Casimir bounds for a Heisenberg magnet on a graph of six sites and ten bonds

Site i has spin sᵢ and spin vector Sᵢ (ħ = 1). Enclose the lowest eigenvalue E₀ of
  (a) H = S₁·S₂ + S₁·S₃ + S₁·S₄ + S₂·S₄ + S₂·S₅ + S₃·S₄ + S₃·S₅ + S₃·S₆ + S₄·S₅ + S₅·S₆, with all spins 1/2
  (b) H = 4S₁·S₂ + 5S₁·S₃ + 4S₁·S₄ + 4S₂·S₄ + 5S₂·S₅ + 5S₃·S₄ + S₃·S₅ + 5S₃·S₆ + 5S₄·S₅ + 5S₅·S₆, with all spins 1/2

Bounds are rounded outwards (lower ones down, upper ones up). Percentages come from the rounded numbers as printed.

(a) Giving each term its own lowest eigenvalue, E₀ ≥ −15/2. Larger blocks can do better, and the addition of angular momenta solves some of them.

If the spins of two groups of sites add up to p ≥ q, the scalar product of their spin vectors is at least −q(p + 1). Allowing stars (a site with some of its neighbours), write H as the sum of the left sides in
  (1/2)S₁·(S₂ + S₃ + S₄) ≥ −(1/2)·(1/2)·(5/2) = −5/8
  (1/2)S₂·(S₁ + S₄ + S₅) ≥ −5/8
  (1/2)S₃·(S₁ + S₄ + S₅ + S₆) ≥ −(1/2)·(1/2)·3 = −3/4
  (1/2)S₄·(S₁ + S₂ + S₃ + S₅) ≥ −3/4
  (1/2)S₅·(S₂ + S₃ + S₄ + S₆) ≥ −3/4
  (1/2)S₆·(S₃ + S₅) ≥ −(1/2)·(1/2)·2 = −1/2
The shared terms add up: 1/2 + 1/2 = 1 for S₁·S₂, S₁·S₃, S₁·S₄, S₂·S₄, S₂·S₅, S₃·S₄, S₃·S₅, S₃·S₆, S₄·S₅, S₅·S₆. So E₀ ≥ −4.

Over all pairs of a group with total spin S, Σ Sᵢ·Sⱼ = [S(S+1) − Σ sᵢ(sᵢ+1)]/2. Allowing fully connected groups, write H as the sum of the left sides in
  (1/4)S₁·(S₂ + S₃) ≥ −(1/4)·(1/2)·2 = −1/4
  (1/4)S₂·(S₁ + S₅) ≥ −1/4
  (1/4)S₃·(S₁ + S₄ + S₆) ≥ −(1/4)·(1/2)·(5/2) = −5/16
  (1/4)S₅·(S₂ + S₄ + S₆) ≥ −5/16
  (1/2)[S₁·S₂ + S₁·S₄ + S₂·S₄] ≥ (1/2)(3/4 − 3·(3/4))/2 = −3/8
  (1/2)[S₁·S₃ + S₁·S₄ + S₃·S₄] ≥ −3/8
  (1/2)[S₂·S₄ + S₂·S₅ + S₄·S₅] ≥ −3/8
  (1/4)[S₃·S₄ + S₃·S₅ + S₄·S₅] ≥ (1/4)(3/4 − 3·(3/4))/2 = −3/16
  (3/4)[S₃·S₅ + S₃·S₆ + S₅·S₆] ≥ (3/4)(3/4 − 3·(3/4))/2 = −9/16
Here 1/4 + 1/4 + 1/2 = 1 for S₁·S₂, S₁·S₃, S₂·S₅; 1/4 + 1/2 + 1/4 = 1 for S₃·S₄, S₄·S₅; 1/4 + 3/4 = 1 for S₃·S₆, S₅·S₆, S₃·S₅; 1/2 + 1/2 = 1 for S₁·S₄, S₂·S₄. So E₀ ≥ −3. Allowing bipartite blocks (two groups with every bond between them) gains nothing.

For an upper bound, take 5a − 3b − 2c, where a = (1,2)(3,4)(5,6), b = (1,4)(2,6)(3,5), c = (1,2)(3,6)(4,5) are products of singlets (↑↓ − ↓↑)/√2. Between two of them, Sᵢ·Sⱼ is −3/4 or 3/4 times the overlap if their bonds link i to j in an odd or even number of steps, and otherwise 0. So
  ⟨a|H|a⟩ = (3/4)(−1 − 1 − 1) = −9/4
  ⟨a|b⟩ = 1/4, ⟨a|H|b⟩ = (3/16)(−1 + 1 − 1 + 1 + 1 − 1 − 1 + 1 + 1 − 1) = 0
  ⟨a|c⟩ = −1/2, ⟨a|H|c⟩ = (−3/8)(−1 − 1 + 1 − 1 − 1 − 1) = 3/2
  ⟨b|H|b⟩ = (3/4)(−1 − 1) = −3/2
  ⟨b|c⟩ = 1/4, ⟨b|H|c⟩ = (3/16)(−1 − 1 − 1 + 1 − 1 + 1 − 1 − 1 − 1 + 1) = −3/4
  ⟨c|H|c⟩ = (3/4)(−1 − 1 − 1) = −9/4
and ⟨H⟩ = [25·(−9/4) − 20·(3/2) + 9·(−3/2) + 12·(−3/4) + 4·(−9/4)]/[25 − 30·(1/4) − 20·(−1/2) + 9 + 12·(1/4) + 4] = −157/58 ≤ −2.7068.

Hence −3 ≤ E₀ ≤ −2.7068, a gap of 11% of the trial energy's depth below the spectrum's mean (at 0). Numerically (uncertified) E₀ ≈ −2.7071, so the lower bound has over 99% of the slack.

(b) Term by term, E₀ ≥ −129/4.

Allowing stars, write H as the sum of the left sides in
  2S₁·(S₂ + S₃ + S₄) ≥ −2·(1/2)·(5/2) = −5/2
  2S₂·(S₁ + S₄ + S₅) ≥ −5/2
  3S₃·(S₁ + S₄ + S₆) ≥ −3·(1/2)·(5/2) = −15/4
  2S₄·(S₁ + S₂ + S₃ + S₅) ≥ −2·(1/2)·3 = −3
  2S₅·(S₂ + S₄ + S₆) ≥ −5/2
  S₅·(S₂ + S₃ + S₄ + S₆) ≥ −(1/2)·3 = −3/2
  2S₆·(S₃ + S₅) ≥ −2·(1/2)·2 = −2
Here 2 + 2 = 4 for S₁·S₂, S₁·S₄, S₂·S₄; 2 + 3 = 5 for S₁·S₃; 2 + 2 + 1 = 5 for S₂·S₅, S₄·S₅; 3 + 2 = 5 for S₃·S₄, S₃·S₆; 2 + 1 + 2 = 5 for S₅·S₆. So E₀ ≥ −71/4 = −17.75.

Allowing fully connected groups, write H as the sum of the left sides in
  (1/4)S₁·(S₂ + S₃) ≥ −1/4
  (1/4)S₂·(S₁ + S₅) ≥ −1/4
  (17/4)S₃·(S₁ + S₄ + S₆) ≥ −(17/4)·(1/2)·(5/2) = −85/16
  (17/4)S₅·(S₂ + S₄ + S₆) ≥ −85/16
  (7/2)[S₁·S₂ + S₁·S₄ + S₂·S₄] ≥ (7/2)(3/4 − 3·(3/4))/2 = −21/8
  (1/2)[S₁·S₃ + S₁·S₄ + S₃·S₄] ≥ −3/8
  (1/2)[S₂·S₄ + S₂·S₅ + S₄·S₅] ≥ −3/8
  (1/4)[S₃·S₄ + S₃·S₅ + S₄·S₅] ≥ −3/16
  (3/4)[S₃·S₅ + S₃·S₆ + S₅·S₆] ≥ −9/16
Here 1/4 + 1/4 + 7/2 = 4 for S₁·S₂; 1/4 + 17/4 + 1/2 = 5 for S₁·S₃, S₂·S₅; 17/4 + 1/2 + 1/4 = 5 for S₃·S₄, S₄·S₅; 17/4 + 3/4 = 5 for S₃·S₆, S₅·S₆; 7/2 + 1/2 = 4 for S₁·S₄, S₂·S₄; 1/4 + 3/4 = 1 for S₃·S₅. So E₀ ≥ −61/4 = −15.25. Allowing bipartite blocks gains nothing.

For an upper bound, take 5a − 3b − 2c, where a = (1,2)(3,4)(5,6), b = (1,2)(3,6)(4,5), c = (1,4)(2,6)(3,5). So
  ⟨a|H|a⟩ = (3/4)(−4 − 5 − 5) = −21/2
  ⟨a|b⟩ = −1/2, ⟨a|H|b⟩ = (−3/8)(−4 − 5 + 1 − 5 − 5 − 5) = 69/8
  ⟨a|c⟩ = 1/4, ⟨a|H|c⟩ = (3/16)(−4 + 5 − 4 + 4 + 5 − 5 − 1 + 5 + 5 − 5) = 15/16
  ⟨b|H|b⟩ = (3/4)(−4 − 5 − 5) = −21/2
  ⟨b|c⟩ = 1/4, ⟨b|H|c⟩ = (3/16)(−4 − 5 − 4 + 4 − 5 + 5 − 1 − 5 − 5 + 5) = −45/16
  ⟨c|H|c⟩ = (3/4)(−4 − 1) = −15/4
and ⟨H⟩ = [25·(−21/2) − 30·(69/8) − 20·(15/16) + 9·(−21/2) + 12·(−45/16) + 4·(−15/4)]/[25 − 30·(−1/2) − 20·(1/4) + 9 + 12·(1/4) + 4] = −911/68 ≤ −13.3970.

Hence −15.25 ≤ E₀ ≤ −13.3970, a gap of 14% of the trial energy's depth below the spectrum's mean (at 0). Numerically E₀ ≈ −13.3978, so the lower bound has over 99% of the slack.